Enclosing the natural occupation numbers of BS

BS has a bond of 1.61 Å, with z pointing from B to S. Ĥ is the Coulomb Hamiltonian of 9 electrons (12 more are frozen) in 8 orbitals: 5σ² 6σ² 2π⁴ 7σ¹ of Hartree–Fock (ROHF) in cc-pVTZ, and the 3 virtual combinations closest to the STO-3G space. Its rounded integrals define a finite-basis problem, not the continuum one. Energies are in mEh, with totals counted from E(ROHF) = −422.185 Eh. The spin-averaged Fock levels are 5σ −973 (71% on S), 6σ −552 (76% on S), 2π −407 (76% on S), 7σ −219 (95% on B), 3π 197 (76% on B) and 8σ 644 (52% on B). Percentages are uncertified weights of orbitals on atoms and, below, of vectors in excitations i → a of the ROHF determinant (only the largest are listed).

ψ is the lowest of 616 ²A₁ states (in C₂v), and n₁ ≥ … ≥ n₈ are the eigenvalues of its spin-summed one-electron density matrix. Given sharp floors L under its energy and β under the next level, bound them from the energies E and occupations of trial states φ: configuration interaction with at most a given number of unpaired electrons, the seniority. Bounds are rounded outwards. Widths are taken from the printed bounds; other table entries, intermediate steps and diagnostics use unrounded values.

As an exception, sums of occupations come from their rounded bounds. The margin (±) from Weyl's inequality is rounded up.

The second ²A₁ level (59% 6σ → 7σ), rounded down, is β = 164. A verified Cholesky factorization of Ĥ − β plus a rank-one term proves that only ψ lies below it (this step needs the whole matrix, and is not timed below). A converged Temple bound gives L ≈ −70.3104. By Eckart, the angle between φ and ψ has sin²θ ≤ (E − L)/(β − L). Half of any orbital's occupation is a probability, sin²α, and no measurement separates two states by more than their angle, so α moves by at most θ. By min–max this holds for each n_k.

Seniority 5 lies 0.45662 above L, so θ ≤ arcsin √(0.45662/234.310) ≈ 0.04416. Its n₆ = 0.0522 has α = 0.1622, so ψ's lies between 2 sin²(0.1622 − θ) and 2 sin²(0.1622 + θ), in [0.027, 0.085]. Its n₄ = 1.9525 has α = 1.4160, so ψ's lies between 2 sin²(1.4160 − θ) and 2 sin²(1.4160 + θ), in [1.921, 1.976]. Weyl's inequality with the trace distance gives only n₆ = 0.0522 ± 0.0883, which does not even prove it positive. The last column divides by the uncertified true n₆ = 0.0530.
φ | dimension | ms to find φ | E − L | θ ≤ | true θ (uncertified) | n₄ of φ | of ψ | n₆ of φ | of ψ | width/n₆
ROHF | 1 | <0.1 | 70.3 | 0.580 | 0.28 | 2 | [1.399, 2] | 0 | [0, 0.601] | 11
seniority 1 | 140 | 0.8 | 43.6 | 0.446 | 0.23 | 1.9806 | [1.463, 2] | 0.0239 | [0, 0.556] | 10
seniority 3 | 380 | 6 | 29.7 | 0.365 | 0.17 | 1.9672 | [1.552, 2] | 0.0381 | [0, 0.465] | 8.8
seniority 5 | 560 | 16 | 0.457 | 0.0442 | 0.016 | 1.9525 | [1.921, 1.976] | 0.0522 | [0.027, 0.085] | 1.1

With seniority 5's θ ≤ 0.0442:
occupation | φ's natural orbital | in φ | α | in ψ
n₁ | 82% 5σ | 1.9973 | 1.5342 | [1.986, 2]
n₂ | 82% 6σ | 1.9723 | 1.4529 | [1.947, 1.990]
n₃, n₄ | 100% 2π | 1.9525 | 1.4160 | [1.921, 1.976]
n₅ | 100% 7σ | 1.0016 | 0.7862 | [0.913, 1.090]
n₆, n₇ | 100% 3π | 0.0522 | 0.1622 | [0.027, 0.085]
n₈ | 100% 8σ | 0.0195 | 0.0988 | [0.005, 0.041]

The weak occupations, from n₆ on, add up to [0.05, 0.22], while 9 less the others gives [0.00, 0.32]. Between 0.02 and 1.98, a common rule for choosing active orbitals, lie n₃ to n₇, and n₂ and n₈ remain undecided. Lowering L by 0.1 would widen n₆ to [0.025, 0.088], by 1 to [0.013, 0.114] and by 10 to [0, 0.263].

Varying B–S, with new orbitals, seniority 5 gives:
B–S | E − L | β − L | θ ≤ | n₄ of φ | of ψ | n₆ of φ | of ψ
1.40 Å | 0.254 | 278 | 0.0303 | 1.9619 (2π) | [1.943, 1.977] | 0.0412 (3π) | [0.025, 0.061]
1.61 Å | 0.457 | 234 | 0.0442 | 1.9525 (2π) | [1.921, 1.976] | 0.0522 (3π) | [0.027, 0.085]
1.90 Å | 0.830 | 167 | 0.0706 | 1.9408 (2π) | [1.883, 1.980] | 0.0684 (3π) | [0.026, 0.129]
2.20 Å | 1.00 | 113 | 0.0943 | 1.9028 (6σ) | [1.806, 1.968] | 0.0812 (3π) | [0.023, 0.172]
2.60 Å | 0.260 | 85 | 0.0554 | 1.8821 (6σ) | [1.824, 1.929] | 0.0840 (3π) | [0.045, 0.134]